Raising a lower bound a few operators at a time: 6 electrons in 5 orbitals of cytosine with its H9–N1–C2–N8 dihedral at 120°

Cytosine (C₄H₅N₃O, SMILES Nc1cc[nH]c(=O)n1, with its heavy atoms numbered from the left), turned about its N1–C2 bond so that the dihedral H9–N1–C2–N8 is 120° (from 0°). Bond lengths in Å: C6–O 1.21; C2–N8 1.31. We keep 6 electrons in 5 delocalized RHF/6-31G orbitals, named by their main parts, and freeze the other 52. Filled in the mean field: 1 = π(C6–O) + π(C2–N8), 2 = sp(N8), 3 = π(C6–O) − π(C2–N8). Empty: 4 = π*(C2–N8) − π*(C6–O), 5 = π*(C2–N8) + π*(C6–O).

Let a_p and b_p remove an up and a down electron from orbital p, and E_pq = a_p†a_q + b_p†b_q. Then H = Σ h_pq E_pq + ½ Σ (pq|rs) (E_pq E_rs − δ_qr E_ps) is defined by these rounded integrals, with h_pq = h_qp and (pq|rs) = (qp|rs) = (rs|pq). Any others are set to zero. That can drop small repulsion integrals, apart from their mean field, which we add to h. With that and the rounding, this H is only a model of the active space. Energies are in millihartree.
h11 = −2268, h22 = −2688, h33 = −2169, h44 = −1575, h55 = −1813, h13 = 170, h14 = 138, h15 = 185, h34 = −145, h35 = −296, h45 = 73
(11|11) = 411, (11|22) = 350, (11|33) = 383, (11|44) = 334, (11|55) = 380, (22|22) = 743, (22|33) = 388, (22|44) = 293, (22|55) = 422, (33|33) = 399, (33|44) = 324, (33|55) = 374, (44|44) = 361, (44|55) = 360, (55|55) = 423
(12|12) = 16, (13|13) = 151, (14|14) = 65, (15|15) = 70, (23|23) = 26, (25|25) = 29, (34|34) = 69, (35|35) = 84, (45|45) = 127
(11|13) = 48, (11|14) = −18, (11|15) = −18, (11|34) = 55, (11|35) = 18, (11|45) = −73, (22|13) = −125, (22|14) = −45, (22|15) = −77, (22|34) = 15, (22|35) = 134, (22|45) = 42, (33|13) = 13, (33|14) = 16, (33|15) = −54, (33|34) = 46, (33|35) = 19, (33|45) = −16, (44|13) = −4, (44|15) = 24, (44|34) = −18, (44|35) = −11, (44|45) = 4, (55|13) = −41, (55|14) = −35, (55|15) = −7, (55|35) = 53, (55|45) = −7
(12|23) = −20, (12|24) = −6, (12|25) = −20, (13|14) = 34, (13|34) = 67, (13|35) = −75, (13|45) = −96, (14|15) = −29, (14|34) = 8, (14|35) = −52, (14|45) = 32, (15|34) = −41, (15|35) = −17, (15|45) = −14, (23|24) = 7, (23|25) = 26, (24|25) = 8, (34|45) = −63, (35|45) = 6

E₀ is the lowest energy of this finite-basis H for N↑ = 3 up and N↓ = 3 down electrons. Write u_p = a_p†a_p and d_p = b_p†b_p for the occupations. ⟨H⟩ is linear in the moments, the expectation values of normal-ordered products, which make up the reduced density matrices (RDMs). As H is real, we can take the state to be real, so that a product and its adjoint have the same moment. We also average every state over exchanging up and down, so that ⟨d1⟩ = ⟨u1⟩ and so on. Minimizing ⟨H⟩ over all values of the moments that meet a chosen set of necessary conditions is a semidefinite program, and gives a lower bound (the variational 2-RDM method, or bootstrap).

The N-representability conditions that we impose are:
- Sum rules: ⟨(N↑ − 3)X⟩ = ⟨(N↓ − 3)X⟩ = 0, where X is 1, a_p†a_q or b_p†b_q.
- Box bounds: a product of occupations has a moment between 0 and 1, and any other moment is within ±0.5.
- ⟨A†A⟩ ≥ 0 for each single operator A that is a product of one or two creators or annihilators.
- The square O†O has ⟨O†O⟩ ≥ 0 for every real combination O of the operators in a chosen basis, so that their moment matrix ⟨A†B⟩ is positive semidefinite. It has a block for each way of changing N↑ and N↓, up to exchanging them: a†a (with b†b and 1), a†b, aa, ba, a†a†, a†b†, a and a†. Complete blocks give the P (pair), Q (hole pair) and G (particle–hole) conditions.

This H is small enough to diagonalize, so we do that first. To make a trial state, we take the main kets of the exact lowest state, and optimize and round their amplitudes. This trial state, which we don't normalize, gives an upper bound. In its kets, pq creates the singlet pair a_p†b_q† + a_q†b_p†, and pp creates a_p†b_p†.
ψ = 200|11 22 33⟩ − 18|11 22 44⟩ − 16|11 22 55⟩ − 12|22 33 44⟩ − 12|22 33 55⟩ − 10|13 22 45⟩ − 9|11 22 34⟩ + 6|22 33 45⟩ − 4|11 33 55⟩ + 4|15 22 33⟩ + 4|22 44 55⟩ + 3|13 22 44⟩ − 3|13 22 55⟩ + 3|14 22 35⟩ − 2|11 22 45⟩ + 2|22 34 55⟩
Its energy is U ≈ −8633.651, and its correlation energy, counted from its first ket, is 35. The orbitals hold 1.97, 2.00, 1.95, 0.04 and 0.04 electrons. By the gap we mean U minus the lower bound, and by a gain or loss a rise or fall of the lower bound. We also solve with complete blocks beforehand, and use that bound and E₀ to judge our progress and decide when to stop.

We start with the operators that come nearest to annihilating ψ, those whose ⟨A†A⟩ in ψ is under 0.5 times its average over all states with this number and spin:
Block a†a: all but the constant, u1, u2, u3, a4†a1, a4†a2, a4†a3, a5†a1, a5†a2, a5†a3, d1, d2, d3, b4†b1, b4†b2, b4†b3, b5†b1, b5†b2 and b5†b3
Block a†b: all but a4†b1, a4†b2, a4†b3, a5†b1, a5†b2 and a5†b3
Block aa: all but a2a1, a3a1 and a3a2
Block ba: all but b1a1, b2a1, b3a1, b1a2, b2a2, b3a2, b1a3, b2a3 and b3a3
Block a†a†: all but a4†a5†
Block a†b†: all but a4†b4†, a4†b5†, a5†b4† and a5†b5†
Block a: a4, a5
Block a†: a1†, a2†, a3†
The bound is then −9252.

At each step we look for single operators or small groups that would rule out the current minimizer, and shortlist them, mainly by cheap estimates that use ψ. We try each candidate by solving again, and keep the one that raises the bound most per operator. Those that we show or work through are picked afterwards: the winner, and a sample that favours large gains and violations. Choices are made before rounding, and ties or very near ties are broken arbitrarily. Gains, losses and computed bounds follow from the rounded gaps, so a very small gain or loss shows as zero. Moments, matrix entries, weights and other diagnostics are each rounded from unrounded values, so they can disagree in the last digits, or show as zero when small. Numbers are computed in floating point unless they are called proved. Proved bounds are rounded outwards, and the windows between them come from the printed numbers, as do percentages. By the minimizer we mean the optimal moments, taken near their analytic centre if they aren't unique.

The dual solution is a certificate: it writes ⟨H⟩ as the bound plus nonnegative terms, such as weighted squares. A term's slack is its value in ψ, so the slacks add up to the gap and show where the bound, or ψ, falls short. In a tight certificate, an operator's square can therefore have a large weight only if the operator nearly annihilates ψ. A certificate's split into squares isn't unique, so squares that we quote in different places can come from different splits. In tables, O combines the new operators, and perhaps some already in the basis, so that its square has a negative average at the minimizer.

Step 1. The gap is 618. We try 29 candidates, and show 9.
Slack in each block or other part of the certificate, leaving out any that rounds to zero: box bounds 587, single operators 7, a†a 8, a†b 2, aa 1, ba 4, a†a† 1, a†b† 8.
The off-diagonal moments that lower the minimizer's energy most, relative to ψ, are ⟨a1†a4⟩ = −0.5 (0.00 in ψ; coefficient 552 in ⟨H⟩, counting every term with this moment), ⟨d2a3†a5⟩ = −0.5 (0.00 in ψ; coefficient 536 in ⟨H⟩), ⟨u2a3†a5⟩ = −0.5 (0.00 in ψ; coefficient 432 in ⟨H⟩) and ⟨a1†b3†b5a4⟩ = 0.5 (0.06 in ψ; coefficient −208 in ⟨H⟩).
add | O | ⟨O†O⟩ | in ψ | gain
a4†a1 | a3†a5 − u4 − 0.7 a4†a1 | −0.91 | 0.49 | 241
a5†a1 | a5†a1 + b1†b5 − b3†b4 − b3†b5 | −2.0 | 0.78 | 239
b4†b1 | a1†a4 − a1†a5 + 0.7 b4†b1 | −0.91 | 0.38 | 241
b5†b1 | a1†a5 − a3†a4 − a3†a5 + b5†b1 | −2.0 | 0.78 | 239
a4†b3 | a1†b3 + a1†b4 − 0.7 a4†b3 | −0.91 | 0.47 | 167
a5†b1 | a1†b4 − a1†b5 + 0.7 a5†b1 | −0.91 | 0.38 | 236
b1a1 | b4a1 + b1a4 + 0.7 b1a1 | −0.91 | 0.51 | 179
b3a1 | b5a1 + b3a4 + 0.7 b3a1 | −0.91 | 0.49 | 211
a5†b4† | a1†b1† + a1†b3† − 0.7 a5†b4† | −0.91 | 0.39 | 238
We keep a4†a1. The new certificate has a4†a1 in the square of b3†b5 − 0.63 b1†b4 + 0.56 b1†b5 − 0.25 a4†a1 + …, with weight 420, and its cross terms with a4†a1 supply all of the coefficient −208 of ⟨a1†b3†b5a4⟩ in ⟨H⟩.

Step 2. The gap is 377. We try 25 candidates.
Slack by part: box bounds 342, a†a 25, a†b 1, ba 1, a†a† 2, a†b† 6.
Off the diagonal, the energy is lowered most by ⟨d2a3†a5⟩ = −0.50 (0.00 in ψ; coefficient 536 in ⟨H⟩), ⟨u2a3†a5⟩ = −0.50 (0.00 in ψ; coefficient 432 in ⟨H⟩), ⟨a1†b3†b4a5⟩ = 0.5 (0.05 in ψ; coefficient −164 in ⟨H⟩) and ⟨a3†b3†b5a5⟩ = −0.5 (−0.08 in ψ; coefficient 168 in ⟨H⟩).
As a check, we then solve for each operator not yet in block a†a, with these gains: the constant → 2; u1 → 2; u2 → 2; u3 → 2; a4†a2 → 15; a4†a3 → 131; a5†a1 → 164; a5†a2 → 44; a5†a3 → 113; d1 → 2; d2 → 2; d3 → 2; b4†b1 → 1; b4†b2 → 15; b4†b3 → 125; b5†b1 → 163; b5†b2 → 44; b5†b3 → 103.
And for each not yet in block a†b: a4†b1 → 62; a4†b2 → 15; a4†b3 → 61; a5†b1 → 92; a5†b2 → 44; a5†b3 → 161.
And for each not yet in block aa: a2a1 → 0; a3a1 → 2; a3a2 → 2.
And for each not yet in block ba: b1a1 → 55; b2a1 → 0; b3a1 → 102; b1a2 → 0; b2a2 → 39; b3a2 → 2; b1a3 → 102; b2a3 → 2; b3a3 → 118.
And for each not yet in block a†a†: a4†a5† → 2.
And for each not yet in block a†b†: a4†b4† → 56; a4†b5† → 89; a5†b4† → 89; a5†b5† → 187.
And for each not yet in block a: a1 → 0; a2 → 0; a3 → 2.
The best of these is also the best of our candidates. We keep a5†b5†.

Step 3. The gap is 189.7. We try 26 candidates, and show 10.
Terms with most slack, taking at most one from each block: 164(0.5 − ⟨a1†b3†b4a5⟩) has 74; 138(0.5 + ⟨a3†b3†b4a4⟩) has 57.
(a) The minimizer has ⟨a2†b2†b5a4⟩ = −0.5 (0.00 in ψ; coefficient 32 in ⟨H⟩) and ⟨a1†b3†b4a5⟩ = 0.5 (0.05 in ψ; coefficient −164 in ⟨H⟩). For A = a1†b3†, B = a2†b2† and C = a5†b4†,
⟨A†A⟩ = 1 − ⟨u1⟩ − ⟨u3⟩ + ⟨u1d3⟩ = 0.00
⟨A†B⟩ = ⟨a1†b3†b2a2⟩ = 0.00, ⟨B†B⟩ = 1 − 2⟨u2⟩ + ⟨u2d2⟩ = 0.00
⟨A†C⟩ = ⟨a1†b3†b4a5⟩ = 0.5, ⟨B†C⟩ = ⟨a2†b2†b5a4⟩ = −0.5, ⟨C†C⟩ = 1 − ⟨u4⟩ − ⟨u5⟩ + ⟨u4d5⟩ = 0.95
So O = A − B − 0.8C has ⟨O†O⟩ = −1.0, against 0.55 in ψ.
Adding a5†b4† would constrain ⟨a1†b3†b4a5⟩ and ⟨a2†b2†b5a4⟩, whose box-bound terms have slack 74 + 16 = 90. It gains 95.0.
(b) The minimizer has ⟨a3†b3†b4a4⟩ = −0.5 (−0.09 in ψ; coefficient 138 in ⟨H⟩), ⟨u3⟩ = 0.96, ⟨u4⟩ = 0.03 and ⟨u3u4⟩ = 0.02. For O = b3†b4 + 0.4 a4†a3,
⟨O†O⟩ = [⟨u4⟩ − ⟨u3u4⟩] + 0.16[⟨u3⟩ − ⟨u3u4⟩] + 0.8⟨a3†b3†b4a4⟩ = 0.01 + 0.15 − 0.40 = −0.24, against 0.10 in ψ.
Adding a4†a3 would constrain ⟨a1†b3†b4a5⟩ and ⟨a3†b3†b4a4⟩, whose box-bound terms have slack 74 + 57 = 131. It gains 123.9.
(c) The minimizer has ⟨a2†b2†b5a4⟩ = −0.5 (0.00 in ψ; coefficient 32 in ⟨H⟩), ⟨u2⟩ = 1.00, ⟨u5⟩ = 0.04, ⟨u2u4⟩ = 0.03 and ⟨u2u5⟩ = 0.04. For O = a2†a5 + 0.4 b4†b2,
⟨O†O⟩ = [⟨u5⟩ − ⟨u2u5⟩] + 0.16[⟨u2⟩ − ⟨u2u4⟩] + 0.8⟨a2†b2†b5a4⟩ = 0.00 + 0.16 − 0.40 = −0.24, against 0.16 in ψ.
Adding b4†b2 would constrain ⟨a2†b2†b5a4⟩, whose box-bound term has slack 16. It gains 14.7.
Gains from other candidates: b4†b1 → 0.8; b4†b3 → 119.6; a5†b3 → 60.1; b3a1 → 60.5; b3a1, b2a2 and b1a3 → 88.0; b2a2 → 13.6; a4†b5† → 95.0.
We keep a4†a3.

If a square averages to −v at the minimizer, forcing it up to zero should raise the bound by about kv²/2, where k is its stiffness. A new operator often gains more than that, since it allows other squares too. One extra solve gives the stiffness of every square: 1/k = gᵀ(∇²Φ)⁻¹g, where g is the gradient of that average with respect to the independent moments, and Φ = −μ Σ log det is the interior-point solver's barrier, summed over the blocks and scalar inequalities, at the central path's point with μ = gap/200. These estimates can be a poor guide, so we leave them out at steps where box bounds account for much of the gap.

Step 4. The gap is 65.8. We try 25 candidates, and show 8.
Terms with most slack: 32(0.5 + ⟨a2†b2†b5a4⟩) has 16; the square of b3†b5 − 0.62 b1†b4 + 0.52 b1†b5 − 0.28 a4†a1 + … with weight 372 has 15.
(a) The minimizer has ⟨a2†b2†b5a4⟩ = −0.5 (0.00 in ψ; coefficient 32 in ⟨H⟩), ⟨u2d2⟩ = 1.00, ⟨u4d5⟩ = 0.03 and ⟨a4†b5†b4a5⟩ = 0.00. For O = b5a4 + b4a5 + 0.7 b2a2,
⟨O†O⟩ = 2⟨u4d5⟩ + 0.49⟨u2d2⟩ + 2⟨a4†b5†b4a5⟩ + 2.8⟨a2†b2†b5a4⟩ = 0.06 + 0.49 + 0.00 − 1.40 = −0.85, against 0.52 in ψ.
Adding b2a2 would give the enlarged matrix the lowest eigenvalue −0.34, whose eigenvector's square has stiffness 1500, which suggests a gain of 87, except that a gain can't exceed the gap. It gains 12.8.
(b) The minimizer has ⟨u2⟩ = 1.00, ⟨u4⟩ = 0.06 and ⟨u5⟩ = 0.05. For O = a2†b2† + 0.4 a4†b5†,
⟨O†O⟩ = [1 − 2⟨u2⟩ + ⟨u2d2⟩] + 0.16[1 − ⟨u4⟩ − ⟨u5⟩ + ⟨u4d5⟩] + 0.8⟨a2†b2†b5a4⟩ = 0.00 + 0.15 − 0.40 = −0.25, against 0.16 in ψ.
Adding a4†b5† would give eigenvalue −0.25 and stiffness 3900, so we expect 122, except that a gain can't exceed the gap. It gains 25.7.
Gains from other candidates: a5†a2 → 14.5; b4†b2 → 14.8; b5†b2 → 14.5; b5†b3 → 6.0; a5†b2 → 14.8; a5†b4† → 25.7.
We keep a4†b5†. The new certificate has a4†b5† in the square of a1†b3† + 0.82 a3†b1† + 0.5 a1†b1† − 0.35 a2†b2† − 0.23 a4†b5† + …, with weight 202, and its cross terms with a4†b5† supply all of the coefficient 32 of ⟨a2†b2†b5a4⟩ in ⟨H⟩.

Step 5. The gap is 40.1. We try 26 candidates, and show 8.
Terms with most slack: the square of a3†b3† + 0.89 a1†b1† + 0.32 a5†b5† + 0.19 a4†b3† + … with weight 259 has 12; the square of b1†b4 − 0.94 b3†b5 − 0.88 b1†b5 + 0.77 b3†b4 + … with weight 152 has 9.
(a) The minimizer has ⟨a3†b3†b5a5⟩ = −0.196 (−0.08 in ψ; coefficient 168 in ⟨H⟩), ⟨a3†b3†b4a4⟩ = −0.200 (−0.09 in ψ; coefficient 138 in ⟨H⟩), ⟨u3d3⟩ = 0.935 (0.967 in ψ), ⟨u3⟩ = 0.946, ⟨u4⟩ = 0.06, ⟨u5⟩ = 0.03, ⟨u4d4⟩ = 0.03, ⟨u5d5⟩ = 0.02 and ⟨a4†b4†b5a5⟩ = −0.01. For O = a3†b3† + 0.2 a4†b4† + 0.2 a5†b5†,
⟨O†O⟩ = [1 − 2⟨u3⟩ + ⟨u3d3⟩] + 0.04[1 − 2⟨u4⟩ + ⟨u4d4⟩] + 0.04[1 − 2⟨u5⟩ + ⟨u5d5⟩] + 0.4⟨a3†b3†b4a4⟩ + 0.4⟨a3†b3†b5a5⟩ + 0.08⟨a4†b4†b5a5⟩ = 0.043 + 0.036 + 0.038 − 0.080 − 0.078 − 0.001 = −0.042, against 0.027 in ψ.
Adding a4†b4† would give eigenvalue −0.061 and stiffness 6600, so we expect 12. It gains 20.0.
(b) The minimizer has ⟨u5⟩ = 0.028 and ⟨u3d5⟩ = 0.010. For O = a3†b5 − 0.2 a5†b3,
⟨O†O⟩ = [⟨u5⟩ − ⟨u3d5⟩] + 0.04[⟨u3⟩ − ⟨u3d5⟩] + 0.4⟨a3†b3†b5a5⟩ = 0.018 + 0.037 − 0.078 = −0.023, against 0.017 in ψ.
Adding a5†b3 would give eigenvalue −0.027 and stiffness 4100, so we expect 1.5. It gains 2.4.
(c) The minimizer has ⟨a4†b4†b5a5⟩ = −0.010 (0.010 in ψ; coefficient 254 in ⟨H⟩). For O = b5a5 + 0.9 b4a4 + 0.4 b3a3,
⟨O†O⟩ = ⟨u5d5⟩ + 0.81⟨u4d4⟩ + 0.16⟨u3d3⟩ + 1.8⟨a4†b4†b5a5⟩ + 0.8⟨a3†b3†b5a5⟩ + 0.72⟨a3†b3†b4a4⟩ = 0.020 + 0.024 + 0.150 − 0.018 − 0.157 − 0.144 = −0.125, against 0.068 in ψ.
Adding b3a3 would give eigenvalue −0.072 and stiffness 2000, so we expect 5.2. It gains 6.7.
Gains from other candidates: the constant → 1.3; u1 → 1.5; a5†a3 → 11.7; d1 → 1.6; d2 → 1.3.
We keep a4†b4†. To see why a3†b3† and a4†b4† go together, note that a3†b3†|11 22 44⟩ = a4†b4†|11 22 33⟩. These kets have amplitudes −18 and 200 in ψ, so they cancel in a3†b3† + 0.09 a4†b4†. Its square averages to 0.0066 in ψ, against 0.014 for a3†b3† alone. The new certificate has a4†b4† in the square of a3†b3† + 0.97 a1†b1† + 0.21 a5†b5† + 0.17 a4†b4† + …, with weight 372, and its cross terms with a4†b4† supply 124 of the coefficient 138 of ⟨a3†b3†b4a4⟩ in ⟨H⟩.

Step 6. The gap is 20.10. We try 29 candidates, and show 11.
Terms with most slack: the square of a1†b3† + 0.93 a3†b1† + 0.43 a1†b1† − 0.26 a5†b3† + … with weight 324 has 8; the square of b3†b5 + 0.72 b1†b5 − 0.65 a1†a5 + 0.6 a3†a5 + … with weight 102 has 3.3.
(a) The minimizer has ⟨u1d3⟩ = 0.947 (0.967 in ψ) and ⟨a1†b3†b4a5⟩ = 0.09 (0.05 in ψ; coefficient −164 in ⟨H⟩). For A = a1†b3†, B = a3†b1†, C = a4†b5† and D = a5†b4†,
⟨A†A⟩ = 1 − ⟨u1⟩ − ⟨u3⟩ + ⟨u1d3⟩ = 0.013
⟨A†B⟩ = ⟨a1†b3†b1a3⟩ = 0.008, ⟨B†B⟩ = 1 − ⟨u1⟩ − ⟨u3⟩ + ⟨u1d3⟩ = 0.013
⟨A†C⟩ = ⟨a1†b3†b5a4⟩ = 0.097, ⟨B†C⟩ = ⟨a1†b3†b4a5⟩ = 0.092, ⟨C†C⟩ = 1 − ⟨u4⟩ − ⟨u5⟩ + ⟨u4d5⟩ = 0.95
⟨A†D⟩ = ⟨a1†b3†b4a5⟩ = 0.092, ⟨B†D⟩ = ⟨a1†b3†b5a4⟩ = 0.097, ⟨C†D⟩ = ⟨a4†b5†b4a5⟩ = 0.00, ⟨D†D⟩ = 1 − ⟨u4⟩ − ⟨u5⟩ + ⟨u4d5⟩ = 0.95
So O = A + B − 0.2C − 0.2D has ⟨O†O⟩ = −0.033, against 0.016 in ψ.
Adding a5†b4† would give eigenvalue −0.024 and stiffness 37000, so we expect 11. It gains 8.99.
(b) The minimizer has ⟨a4†b4†b5a5⟩ = −0.004 (0.010 in ψ; coefficient 254 in ⟨H⟩), ⟨a3†b3†b5a5⟩ = −0.115 (−0.08 in ψ; coefficient 168 in ⟨H⟩), ⟨a3†b3†b4a4⟩ = −0.114 (−0.087 in ψ; coefficient 138 in ⟨H⟩), ⟨u3d3⟩ = 0.95, ⟨u4d4⟩ = 0.021 and ⟨u5d5⟩ = 0.009. For O = b5a5 + 0.7 b4a4 + 0.2 b3a3,
⟨O†O⟩ = ⟨u5d5⟩ + 0.49⟨u4d4⟩ + 0.04⟨u3d3⟩ + 1.4⟨a4†b4†b5a5⟩ + 0.4⟨a3†b3†b5a5⟩ + 0.28⟨a3†b3†b4a4⟩ = 0.009 + 0.010 + 0.038 − 0.006 − 0.046 − 0.032 = −0.027, against 0.014 in ψ.
Adding b3a3 would give eigenvalue −0.023 and stiffness 6200, so we expect 1.6. It gains 1.92.
Gains from other candidates: u2 → 0.08; a5†a1 → 1.61; a5†a3 → 3.27; d1 → 0.14; d2 → 0.08; a4†b1 and a5†b3 → 1.35; a4†b3, a5†b1 and a5†b3 → 4.19; b3a1, b1a3 and b3a3 → 5.48; b1a3 → 1.31.
We keep a5†b4†. The new certificate has a5†b4† in the square of a3†b1† + 0.96 a1†b3† + 0.6 a1†b1† − 0.14 a5†b4† + …, with weight 301, and its cross terms with a5†b4† supply −83 of the coefficient −164 of ⟨a1†b3†b4a5⟩ in ⟨H⟩.

Step 7. The gap is 11.11. We try 29 candidates, and show 11.
Terms with most slack: the square of b4†b5 + a4†a5 + 0.97 b3†b5 − 0.9 a1†a5 + … with weight 48 has 2.9; the square of a3†b3† + 0.74 a1†b1† + 0.42 a2†b2† − 0.29 a1†b3† + … with weight 388 has 2.2; the square of a4†b5 + 0.86 a3†b3 − 0.74 a1†b3 + 0.65 a1†b5 + … with weight 44 has 1.1.
(a) The minimizer has ⟨a3†b3†b5a5⟩ = −0.107 (−0.078 in ψ; coefficient 168 in ⟨H⟩) and ⟨a1†b3†b5a4⟩ = 0.088 (0.063 in ψ; coefficient −208 in ⟨H⟩). For A = b3†b5, B = b1†b4, C = a5†a3 and D = a4†a1,
⟨A†A⟩ = ⟨u5⟩ − ⟨u3u5⟩ = 0.015
⟨A†B⟩ = −⟨a1†a5†a4a3⟩ = −0.0031, ⟨B†B⟩ = ⟨u4⟩ − ⟨u1u4⟩ = 0.018
⟨A†C⟩ = ⟨a3†b3†b5a5⟩ = −0.107, ⟨B†C⟩ = ⟨a1†b3†b5a4⟩ = 0.088, ⟨C†C⟩ = ⟨u3⟩ − ⟨u3u5⟩ = 0.96
⟨A†D⟩ = ⟨a1†b3†b5a4⟩ = 0.088, ⟨B†D⟩ = ⟨a1†b1†b4a4⟩ = −0.047, ⟨C†D⟩ = −⟨a1†a5†a4a3⟩ = 0.00, ⟨D†D⟩ = ⟨u1⟩ − ⟨u1u4⟩ = 0.96
So O = A − 0.6B + 0.2C − 0.1D has ⟨O†O⟩ = −0.014, against 0.0069 in ψ.
Adding a5†a3 would give eigenvalue −0.017 and stiffness 12000, so we expect 1.7. It gains 1.64.
(b) The minimizer has ⟨a4†b4†b5a5⟩ = −0.007 (0.010 in ψ; coefficient 254 in ⟨H⟩), ⟨a3†b3†b5a5⟩ = −0.107 (−0.078 in ψ; coefficient 168 in ⟨H⟩), ⟨u3d3⟩ = 0.96, ⟨u4d4⟩ = 0.023, ⟨u5d5⟩ = 0.014 and ⟨a3†b3†b4a4⟩ = −0.111. For O = b5a5 + 0.8 b4a4 + 0.2 b3a3,
⟨O†O⟩ = ⟨u5d5⟩ + 0.64⟨u4d4⟩ + 0.04⟨u3d3⟩ + 1.6⟨a4†b4†b5a5⟩ + 0.4⟨a3†b3†b5a5⟩ + 0.32⟨a3†b3†b4a4⟩ = 0.014 + 0.015 + 0.038 − 0.011 − 0.043 − 0.036 = −0.023, against 0.014 in ψ.
Adding b3a3 would give eigenvalue −0.017 and stiffness 5700, so we expect 0.82. It gains 1.22.
Gains from other candidates: the constant → 0.16; a5†a1 → 0.28; a5†a3, b4†b1 and b5†b3 → 3.02; a5†a3 and b5†b3 → 2.68; d2 → 0.15; b4†b1 → 0.72; b5†b3 → 1.48; a4†b1 → 0.24; a5†b1 and a5†b3 → 1.52.
We keep a5†a3. Note that b3†b5|11 22 55⟩ = a5†a3|11 22 33⟩. These kets have amplitudes −16 and 200 in ψ, so they cancel in b3†b5 + 0.08 a5†a3. Its square averages to 0.0049 in ψ, against 0.011 for b3†b5 alone.

Step 8. The gap is 9.47. We try 29 candidates, and show 10.
Slack by part: a†a 4.4, a†b 1.9, ba 0.4, a†a† 0.2, a†b† 2.6.
add | lowest eigenvector of the enlarged matrix | eigenvalue −v | eigenvector's square in ψ | k | kv²/2 | gain
1 | 0.8 b3†b4 + 0.5 a1†a5 + 0.3 a3†a4 + 0.06 + … | −0.0030 | 0.0075 | 24000 | 0.11 | 0.34
a5†a1 | 0.9 b1†b5 − 0.3 b3†b4 − 0.2 b3†b5 + 0.1 a5†a1 + … | −0.011 | 0.0051 | 17000 | 1.0 | 1.46
b4†b1 | 0.7 b3†b5 + 0.5 a3†a5 + 0.4 a1†a5 − 0.1 b4†b1 + … | −0.0094 | 0.0087 | 21000 | 0.93 | 0.87
b5†b1 | 0.8 a1†a5 + 0.6 b3†b4 − 0.2 a3†a5 + 0.1 b5†b1 + … | −0.017 | 0.013 | 8300 | 1.2 | 1.75
b5†b3 | 0.5 b1†b4 + 0.5 a1†a5 + 0.4 a1†a4 − 0.1 b5†b3 + … | −0.0084 | 0.0075 | 27000 | 1.0 | 1.04
a4†b3 | 0.7 a4†b5 − 0.5 a3†b4 + 0.4 a1†b5 + 0.1 a4†b3 + … | −0.0026 | 0.012 | 14000 | 0.05 | 0.13
a5†b1 | 0.6 a1†b5 − 0.4 a3†b4 − 0.4 a4†b4 − 0.1 a5†b1 + … | −0.0082 | 0.0074 | 12000 | 0.40 | 0.93
a5†b3 | 0.5 a4†b4 − 0.4 a1†b5 + 0.4 a3†b5 − 0.06 a5†b3 + … | −0.0019 | 0.0089 | 26000 | 0.05 | 0.11
b1a1, b3a3 | 0.8 b5a5 + 0.6 b4a4 + 0.1 b3a3 + 0.1 b5a3 + … | −0.019 | 0.0017 | 8200 | 1.5 | 1.86
b1a3 | 0.5 b4a5 − 0.4 b4a3 + 0.4 b5a5 − 0.07 b1a3 + … | −0.0022 | 0.0074 | 25000 | 0.06 | 0.12
We keep b5†b1. Note that a1†a5|22 33 55⟩ = b5†b1|11 22 33⟩. These kets have amplitudes −12 and 200 in ψ, so they cancel in a1†a5 + 0.06 b5†b1. Its square averages to 0.0044 in ψ, against 0.0081 for a1†a5 alone.

Step 9. The gap is 7.72. We try 29 candidates.
As a check, we then solve for each operator not yet in block a†a, with these gains: the constant → 0.15; u1 → 0.20; u2 → 0.13; u3 → 0.12; a4†a2 → 0.01; a5†a1 → 0.81; a5†a2 → 0.06; d1 → 0.20; d2 → 0.14; d3 → 0.12; b4†b1 → 0.32; b4†b2 → 0.01; b4†b3 → 0.48; b5†b2 → 0.06; b5†b3 → 0.79.
And for each not yet in block a†b: a4†b1 → 0.17; a4†b2 → 0.01; a4†b3 → 0.06; a5†b1 → 0.35; a5†b2 → 0.04; a5†b3 → 0.16.
And for each not yet in block ba: b1a1 → 0.10; b2a1 → 0.00; b3a1 → 0.22; b1a2 → 0.00; b2a2 → 0.02; b3a2 → 0.00; b1a3 → 0.22; b2a3 → 0.00; b3a3 → 0.68.
And for each not yet in block a†a†: a4†a5† → 0.04.
The best of these is also the best of our candidates. We keep a5†a1. Note that b1†b5|22 33 55⟩ = a5†a1|11 22 33⟩. These kets have amplitudes −12 and 200 in ψ, so they cancel in b1†b5 + 0.06 a5†a1. Its square averages to 0.0044 in ψ, against 0.0081 for b1†b5 alone.

Step 10. The gap is 6.91. We try 29 candidates, and show 8.
Slack by part: a†a 3.8, a†b 1.1, ba 0.2, a†a† 0.3, a†b† 1.5.
add | eigenvector | −v | in ψ | k | kv²/2 | gain
u1 | 0.8 b3†b4 − 0.4 b1†b5 + 0.3 a1†a5 + 0.06 u1 + … | −0.0025 | 0.0025 | 110000 | 0.34 | 0.64
u3 | 0.7 b3†b4 − 0.4 b1†b5 + 0.3 a1†a5 + 0.06 u3 + … | −0.0025 | 0.0028 | 88000 | 0.28 | 0.56
d1 | 0.7 b3†b4 − 0.4 b1†b5 + 0.3 a1†a5 + 0.06 d1 + … | −0.0026 | 0.0025 | 110000 | 0.37 | 0.63
d2 | 0.7 b3†b4 − 0.4 b1†b5 + 0.3 a1†a5 + 0.06 d2 + … | −0.0025 | 0.0027 | 94000 | 0.29 | 0.57
a4†b3, a5†b1 | 0.7 a3†b4 − 0.6 a1†b5 − 0.2 a4†b5 + 0.2 a3†b5 + … | −0.012 | 0.0038 | 3300 | 0.24 | 0.48
a5†b1 | 0.5 a1†b5 + 0.5 a3†b3 − 0.4 a3†b4 − 0.08 a5†b1 + … | −0.0040 | 0.0057 | 21000 | 0.17 | 0.38
a5†b3 | 0.5 a4†b4 − 0.4 a1†b5 − 0.3 a1†b3 − 0.06 a5†b3 + … | −0.0011 | 0.0053 | 24000 | 0.01 | 0.04
b3a3 | 0.8 b4a4 + 0.5 b5a5 + 0.2 b5a4 + 0.2 b3a3 + … | −0.013 | 0.0064 | 5700 | 0.48 | 0.56
We keep u1, which counts the up electrons in π(C6–O) + π(C2–N8).

Steps 11 to 16, showing only what we keep:
step | gap | add | O | ⟨O†O⟩ | in ψ | gain
11 | 6.27 | b1a1, b3a3 | b4a4 + b5a5 + 0.2 b3a3 + 0.1 b1a1 | −0.032 | 0.0018 | 1.03
12 | 5.24 | a5†b1 | a4†b4 − 0.9 a1†b5 + 0.9 a3†b4 + 0.5 a3†b5 + 0.2 a5†b1 | −0.018 | 0.027 | 0.64
13 | 4.60 | b3a1, b1a3 | b5a4 + b4a5 − 0.1 b1a1 − 0.1 b3a1 − 0.1 b1a3 | −0.013 | 0.0028 | 0.79
14 | 3.81 | b4†b3 | (no short one found with round coefficients and a sizeable violation) | – | – | 0.28
15 | 3.53 | a4†b3 | a3†b4 − 0.9 a1†b5 − 0.2 a4†b3 + 0.16 a5†b1 | −0.010 | 0.0066 | 0.23
16 | 3.30 | a5†b3 | a3†b5 − 0.9 a1†b5 + 0.8 a3†b4 − 0.16 a4†b3 + 0.15 a5†b1 − 0.1 a5†b3 | −0.0049 | 0.0016 | 0.28

With 18 operators added, the bound is −8636.67 and the gap is 3.02. We stop here, because little is left to gain in this way.

To judge what completing one block would gain, we can add up kv²/2 over the negative eigenvectors that it would have at the last minimizer:
block | lowest eigenvalue | Σ kv²/2 | gain
a†a | −0.0020 | 0.19 | 0.43
a†b | −0.00085 | 0.04 | 0.10
aa | 0.0003 | 0 | 0.00
ba | −0.00079 | 0.06 | 0.09
a†a† | −0.000077 | <0.01 | 0.01
Completing every block, which gives all of P, Q and G, would leave a gap of 2.508. Adding the T1 and T2 conditions as well, ⟨O†O + OO†⟩ ≥ 0 for every cubic O, would leave 0.386.

The sum-of-squares certificate for the conditions that we chose, rounded to rational numbers and verified in exact arithmetic, proves E₀ ≥ −8636.68. These are some of its main squares:
weight | operator | slack
235 | a3†b3† + 0.77 a1†b1† − 0.24 a1†b5† − 0.24 a5†b1† + … | 0.12
193 | b3†b5 − 0.46 b1†b3 + 0.43 u5 − 0.41 b1†b4 + … | 0.37
178 | a1†b3† + 0.98 a3†b1† + 0.46 a1†b1† + 0.34 a3†b4† + … | 0.13
175 | b4a4 + 0.77 b5a5 − 0.27 b5a3 − 0.27 b3a5 + … | 0.19
103 | b5a4 + b4a5 − 0.37 b4a3 − 0.37 b3a4 + … | 0.05
100 | b1†b5 + 0.74 a3†a4 + 0.68 b1†b3 + 0.57 b3†b1 + … | 0.36
Since a3†b3† puts an electron into the nearly full π(C6–O) − π(C2–N8), it nearly annihilates ψ, and its square averages to only 0.014 there.

With the trial state, we have proved −8636.68 ≤ E₀ ≤ −8633.65, a window of 3.03, or 8.7% of ψ's correlation energy. Our earlier diagonalization gave E₀ ≈ −8634.04, so the lower bound is off by 2.64 and the upper by 0.39.